H₄³⁺ as a rhombus, lowest π state: a lower bound from the local energy of a combination of Slater functions

An electron moves around these fixed nuclei, with positions (x, y, z) in bohr:
  1: charge 1 at (1.22, 0, 0)
  2: charge 1 at (−1.22, 0, 0)
  3: charge 1 at (0, 0.7, 0)
  4: charge 1 at (0, −0.7, 0)
E is the lowest level that is odd in z. In atomic units, without the constant repulsion between the nuclei, H = −∇²/2 + V, where V is the sum over the nuclei of −(charge)/(distance from the nucleus). The lowest such state is χ = z times a positive function, as it has no nodes beyond those that its symmetry forces. Since ∇²χ = 0, ∇²(χf) = χΔf, where Δf = ∇²f + 2∇χ·∇f/χ.
A variational calculation with many Gaussians gives E ≈ −1.3954 (computed). The task is to prove a lower bound without a basis set.

Terms that are alike share a coefficient, and are written as sums:
  Σ is over all the nuclei
  Σ_A is over nuclei 1 and 2
  Σ_B is over nuclei 3 and 4
  Σ_K is over the pairs (1, 3), (1, 4), (2, 3) and (2, 4), 1.4 apart
  Σ_L is over the pair (3, 4), 1.4 apart
Inside a sum, a is the electron's distance from the first nucleus and b from the second. So |∇a| = 1 and Δa = 4/a, and c = ∇a·∇b is the cosine of the angle between the directions to the two nuclei. Also r² = x² + y² + z².

For a positive function P, which may have cusps but no kink across a surface, the local energy of φ = χP is
  W = Hφ/φ = V − ΔP/(2P).
For any state ψ of this symmetry, integration by parts gives ⟨ψ|H − W|ψ⟩ = ∫|∇ψ − ψ∇φ/φ|²/2 ≥ 0, so E ≥ inf W (Barta's inequality). If P is a linear combination of fixed functions, W ≥ a given bound is one linear constraint on the coefficients for each point, so the best bound comes from linear programs, and needs no integrals. Only a few constraints are active. Adding a multiple of f to P changes W at the rate ((V − W)f − Δf/2)/P. The sum of these rates, weighted by the active constraints' Lagrange multipliers, is the rate at which the best bound starts to change, so it gives the coefficient's sign. The exception is an f that outgrows P far away, as a negative coefficient would then make P negative. Limits are for ε → 0⁺. Where W diverges, the constraint is that its leading coefficient is not negative, and the rates are those of that coefficient. The rates use the printed coefficients. Multipliers and optimized values are only computed. The multipliers add up to 1, apart from those where W diverges, and negligible ones are left out. “Proved” means that P > 0 and W ≥ the bound were verified for all configurations by interval arithmetic on boxes, with 1/r as a coordinate far away, and with each pole bounded through its coefficient. Proved bounds are rounded down, and the gaps and their percentages come from the bounds and E as printed.

Far away, W tends to −k²/2 if P falls off as exp(−kr), so the bound can only approach E if k ≤ √(−2E) ≈ 1.67. Start with equal orbitals on all the nuclei, P = Σ(exp(−1.5a)). At a nucleus, W has a pole with coefficient 3/P minus the charge. For one nucleus of each kind:
  nucleus 1: P ≈ 1.268, coefficient 1.366
  nucleus 3: P ≈ 1.365, coefficient 1.198
No pole is negative, and E ≥ −1.94 is proved, which leaves a gap of 0.54 to the computed E. W is lowest at (0.3, 0, 0), 0.76 from nuclei 3 and 4, which is constraint (1).

Each new term comes from a scan of simple ones, with exponents and constants sized from the variational calculation. Every candidate in turn is added, with all the coefficients roughly optimized, and is set aside if that fails or makes them very large. One of the rest is picked by how close its bound comes to the computed E, with a penalty for a long formula. The other candidates shown are sampled afterwards, favouring those that gain, but leaving out any that beat it or nearly tie. Pairs of the candidates shown are tried too, though some may be skipped. A pair is kept only if it looks clearly better than those tried that include the term picked and have no tiny coefficient. The search also tries dropping a term that it added earlier. These tries are reported only when they are adopted.

Round 1. About 80 candidates are tried for a term βf, including these:
  f = exp(−2√(3 + r²)), Δf = (4r²/(3 + r²) + 2r²/((3 + r²)√(3 + r²)) − 10/√(3 + r²)) exp(−2√(3 + r²)).
  f = Σ_L((a − b)² exp(−0.75a − 0.75b)), Δf = Σ_L((8(a − b)/a − 3(a − b)²/a − 8(a − b)/b − 3(a − b)²/b + 4(1 − c) + 1.125(1 + c)(a − b)²) exp(−0.75a − 0.75b)).
  f = Σ_A(a exp(−1.5a)), Δf = Σ_A((4/a − 9 + 2.25a) exp(−1.5a)). It outgrows P far away, so β ≥ 0.
  f = Σ_L(b² exp(−1.5a) + a² exp(−1.5b)), Δf = Σ_L((10 − 6b²/a + 2.25b² − 6bc) exp(−1.5a) + (10 − 6a²/b + 2.25a² − 6ac) exp(−1.5b)). It outgrows P far away, so β ≥ 0.
  f = Σ_K(exp(−1.5b)/(2 + a)), Δf = Σ_K((−6/(b(2 + a)) + 2.25/(2 + a) − 4/(a(2 + a)²) + 3c/(2 + a)² + 2/(2 + a)³) exp(−1.5b)).
With all the coefficients optimized again:
  f | rate at (1) | best β | bound
  exp(−2√(3 + r²)) | 0.0099 | 38 | −1.77
  Σ_L((a − b)² exp(−0.75a − 0.75b)) | −1.1 | −0.51 | −1.58
  Σ_A(a exp(−1.5a)) | −0.47 | no gain (meaning under about 1% of what is left to gain)
  Σ_L(b² exp(−1.5a) + a² exp(−1.5b)) | −4.1 | no gain
  Σ_K(exp(−1.5b)/(2 + a)) | 0.36 | 5.4 | −1.64
Keep Σ_L((a − b)² exp(−0.75a − 0.75b)), so that P = Σ(exp(−1.5a)) + β Σ_L((a − b)² exp(−0.75a − 0.75b)).
With β = −0.5, E ≥ −1.58 is proved, which leaves a gap of 0.18.
At the optimum, the active constraint is:
  (1) (0.17, 0.56, 0.99), 1.0 from nucleus 3: multiplier 1

Round 2. About 80 candidates are tried for a term γf, including these:
  f = Σ_A(exp(−1.5a)), Δf = Σ_A((2.25 − 6/a) exp(−1.5a)).
  f = Σ_L((a + b) exp(−0.75a − 0.75b)), Δf = Σ_L((4/a + 4/b − 9 − 3a/b − 3b/a + 1.125a + 1.125b − 3c + 1.125ac + 1.125bc) exp(−0.75a − 0.75b)). It outgrows P far away, so γ ≥ 0.
  f = Σ_B(a² exp(−1.5a)), Δf = Σ_B((10 − 12a + 2.25a²) exp(−1.5a)). It outgrows P far away, so γ ≥ 0.
  f = Σ_K((a − b) exp(−1.5a)), Δf = Σ_K((4/a − 4/b − 9 + 6b/a + 2.25a − 2.25b + 3c) exp(−1.5a)).
With all the coefficients optimized again:
  f | rate at (1) | best γ | bound
  Σ_A(exp(−1.5a)) | −0.19 | −0.53 | −1.505
  Σ_L((a + b) exp(−0.75a − 0.75b)) | −0.025 | no gain
  Σ_B(a² exp(−1.5a)) | −0.94 | no gain
  Σ_K((a − b) exp(−1.5a)) | 0.61 | 0.18 | −1.487
Keep Σ_K((a − b) exp(−1.5a)), so that P = Σ(exp(−1.5a)) + β Σ_L((a − b)² exp(−0.75a − 0.75b)) + γ Σ_K((a − b) exp(−1.5a)).
With γ = 0.178 and β = −0.5, E ≥ −1.488 is proved, which leaves a gap of 0.093.
At the optimum, the active constraints are:
  (1) (0, 0.67, 1.22), 1.2 from nucleus 3: multiplier 1
  (2) (1.22 + ε, 0, 0), on nucleus 1: the coefficient of 1/ε in W, multiplier 0.036

Round 3. So far k = 1.5. Try other values in P = Σ(exp(−ka)) + β Σ_L((a − b)² exp(−0.5ka − 0.5kb)) + γ Σ_K((a − b) exp(−ka)), optimizing the coefficients for each:
  k = 1.2: −1.838
  k = 1.3: −1.634
  k = 1.4: −1.516
  k = 1.5: −1.487
  k = 1.6: −1.507
So k stays at 1.5.

Round 4. About 80 candidates are tried for a term δf, including these:
  f = Σ_B(a² exp(−1.5a)). It outgrows P far away, so δ ≥ 0.
  f = exp(−2√(3 + r²)).
  f = Σ_A(a² exp(−4a)), Δf = Σ_A((10 − 32a + 16a²) exp(−4a)).
  f = Σ_K(a exp(−1.5b)), Δf = Σ_K((4/a − 6a/b + 2.25a − 3c) exp(−1.5b)). It outgrows P far away, so δ ≥ 0.
  f = x² exp(−2√(3 + r²)), Δf = (2 + 4r²x²/(3 + r²) + 2r²x²/((3 + r²)√(3 + r²)) − 18x²/√(3 + r²)) exp(−2√(3 + r²)).
With all the coefficients optimized again:
  f | rates at (1), (2) | weighted sum | best δ | bound
  Σ_B(a² exp(−1.5a)) | −0.55, −0.62 | −0.57 | no gain
  exp(−2√(3 + r²)) | 0.011, −0.019 | 0.010 | 8.8 | −1.427
  Σ_A(a² exp(−4a)) | −0.022, −0.00045 | −0.022 | −1.3 | −1.475
  Σ_K(a exp(−1.5b)) | 0.24, −1.4 | 0.19 | 0.055 | −1.482
  x² exp(−2√(3 + r²)) | −0.034, −0.028 | −0.035 | −1.2 | −1.453
Keep exp(−2√(3 + r²)), so that P = Σ(exp(−1.5a)) + β Σ_L((a − b)² exp(−0.75a − 0.75b)) + γ Σ_K((a − b) exp(−1.5a)) + δ exp(−2√(3 + r²)).
With δ = 9, γ = 0.165 and β = −0.4, E ≥ −1.427 is proved, which leaves a gap of 0.032.
At the optimum, the active constraints are:
  (1) (0, 1.1, 2.2), 2.2 from nucleus 3: multiplier 1
  (2) (1.22 + ε, 0, 0), on nucleus 1: the coefficient of 1/ε in W, multiplier 0.015

Round 5. About 80 candidates are tried for a term ηf, including these:
  f = Σ_A(a² exp(−1.5a)), Δf = Σ_A((10 − 12a + 2.25a²) exp(−1.5a)). It outgrows P far away, so η ≥ 0.
  f = Σ_K(b² exp(−1.5a)), Δf = Σ_K((10 − 6b²/a + 2.25b² − 6bc) exp(−1.5a)). It outgrows P far away, so η ≥ 0.
  f = x² exp(−2√(10 + r²)), Δf = (2 + 4r²x²/(10 + r²) + 2r²x²/((10 + r²)√(10 + r²)) − 18x²/√(10 + r²)) exp(−2√(10 + r²)).
  f = Σ_K((a² − b²) exp(−4a)), Δf = Σ_K((−32a + 16b²/a + 16a² − 16b² + 16bc) exp(−4a)).
  f = Σ_A(a exp(−2a)), Δf = Σ_A((4/a − 12 + 4a) exp(−2a)).
  f = Σ_K((a − b)² exp(−0.75a − 0.75b)), Δf = Σ_K((8(a − b)/a − 3(a − b)²/a − 8(a − b)/b − 3(a − b)²/b + 4(1 − c) + 1.125(1 + c)(a − b)²) exp(−0.75a − 0.75b)).
  f = Σ_L(exp(−1.5b)/(2 + a) + exp(−1.5a)/(2 + b)), Δf = Σ_L((−6/(a(2 + b)) + 2.25/(2 + b) − 4/(b(2 + b)²) + 3c/(2 + b)² + 2/(2 + b)³) exp(−1.5a) + (−6/(b(2 + a)) + 2.25/(2 + a) − 4/(a(2 + a)²) + 3c/(2 + a)² + 2/(2 + a)³) exp(−1.5b)).
With all the coefficients optimized again:
  f | rates at (1), (2) | weighted sum | best η | bound
  Σ_A(a² exp(−1.5a)) | 0.71, −0.16 | 0.71 | 0.0049 | −1.424
  Σ_K(b² exp(−1.5a)) | 0.47, 8.3 | 0.59 | 0.0021 | −1.426
  x² exp(−2√(10 + r²)) | −0.0032, −0.0018 | −0.0032 | −3.0 | −1.418
  Σ_K((a² − b²) exp(−4a)) | −0.00056, −29 | −0.44 | −0.036 | −1.424
  Σ_A(a exp(−2a)) | −0.040, −2.1 | −0.072 | −0.16 | −1.422
  Σ_K((a − b)² exp(−0.75a − 0.75b)) | −0.12, 4.8 | −0.048 | −0.095 | −1.422
  Σ_L(exp(−1.5b)/(2 + a) + exp(−1.5a)/(2 + b)) | −0.014, −0.076 | −0.015 | −0.14 | −1.425
Keep x² exp(−2√(10 + r²)), so that P = Σ(exp(−1.5a)) + β Σ_L((a − b)² exp(−0.75a − 0.75b)) + γ Σ_K((a − b) exp(−1.5a)) + δ exp(−2√(3 + r²)) + ηx² exp(−2√(10 + r²)).
With η = −3, δ = 9, γ = 0.165 and β = −0.4, E ≥ −1.419 is proved, which leaves a gap of 0.024.
At the optimum, the active constraints are:
  (1) (0.69, 1.07, 1.93), 2.1 from nucleus 3: multiplier 0.96
  (2) (3.7, 0, 0), 2.5 from nucleus 1: multiplier 0.04
  (3) (1.22 + ε, 0, 0), on nucleus 1: the coefficient of 1/ε in W, multiplier 0.008

Round 6. About 70 candidates are tried for a term ζf, including these:
  f = Σ_K((b² − a²) exp(−2b)), Δf = Σ_K((8a²/b − 16b − 4a² + 8ac + 4b²) exp(−2b)).
  f = exp(−2√(10 + r²)), Δf = (4r²/(10 + r²) + 2r²/((10 + r²)√(10 + r²)) − 10/√(10 + r²)) exp(−2√(10 + r²)).
  f = Σ_L(exp(−1.5b)/(2 + a) + exp(−1.5a)/(2 + b)).
  f = Σ_B(a exp(−2a)), Δf = Σ_B((4/a − 12 + 4a) exp(−2a)).
  f = Σ_K(a exp(−1.5b)). It outgrows P far away, so ζ ≥ 0.
  f = Σ_B(exp(−1.5a)), Δf = Σ_B((2.25 − 6/a) exp(−1.5a)).
  f = Σ_B(exp(−1.5a)/(2 + a)), Δf = Σ_B((−6/(a(2 + a)) + 2.25/(2 + a) − 4/(a(2 + a)²) + 3/(2 + a)² + 2/(2 + a)³) exp(−1.5a)).
With all the coefficients optimized again:
  f | rates at (1), (2), (3) | weighted sum | best ζ | bound
  Σ_K((b² − a²) exp(−2b)) | 0.16, 0.11, 0.26 | 0.16 | 0.030 | −1.4136
  exp(−2√(10 + r²)) | 0.00084, 0.000086, −0.0012 | 0.00080 | 1.7 | −1.4167
  Σ_L(exp(−1.5b)/(2 + a) + exp(−1.5a)/(2 + b)) | −0.016, −0.013, −0.077 | −0.016 | −0.069 | −1.4169
  Σ_B(a exp(−2a)) | 0.026, −0.049, −0.18 | 0.022 | 0.17 | −1.4152
  Σ_K(a exp(−1.5b)) | 0.48, 0.44, −1.2 | 0.47 | 0.0025 | −1.4169
  Σ_B(exp(−1.5a)) | 0.0034, −0.016, −0.26 | 0.00054 | no gain
  Σ_B(exp(−1.5a)/(2 + a)) | −0.020, −0.014, −0.077 | −0.020 | −0.069 | −1.4166
Keep Σ_K((b² − a²) exp(−2b)), so that P = Σ(exp(−1.5a)) + β Σ_L((a − b)² exp(−0.75a − 0.75b)) + γ Σ_K((a − b) exp(−1.5a)) + δ exp(−2√(3 + r²)) + ηx² exp(−2√(10 + r²)) + ζ Σ_K((b² − a²) exp(−2b)).
With ζ = 0.03, η = −2.9, δ = 8.4, γ = 0.167 and β = −0.29, E ≥ −1.4142 is proved, which leaves a gap of 0.019.

So far, P = Σ(exp(−1.5a)) − 0.29 Σ_L((a − b)² exp(−0.75a − 0.75b)) + 0.167 Σ_K((a − b) exp(−1.5a)) + 8.4 exp(−2√(3 + r²)) − 2.9x² exp(−2√(10 + r²)) + 0.03 Σ_K((b² − a²) exp(−2b))
gives E ≥ −1.4142. The gap is 1.3% of the binding energy, −E.

The search went further. Those steps are left out, as each gained little or was not proved, but they did lead to a better bound. The best one proved is E ≥ −1.4121, which leaves a gap of 0.017, and comes from
  P = Σ(exp(−1.5a)) − 0.2594 Σ_L((a − b)² exp(−0.75a − 0.75b)) + 0.1684 Σ_K((a − b) exp(−1.5a)) + 8 exp(−2√(3 + r²)) − 2.8x² exp(−2√(10 + r²)) + 0.038 Σ_K((b² − a²) exp(−2b)) − 0.06 Σ_B(exp(−4a)).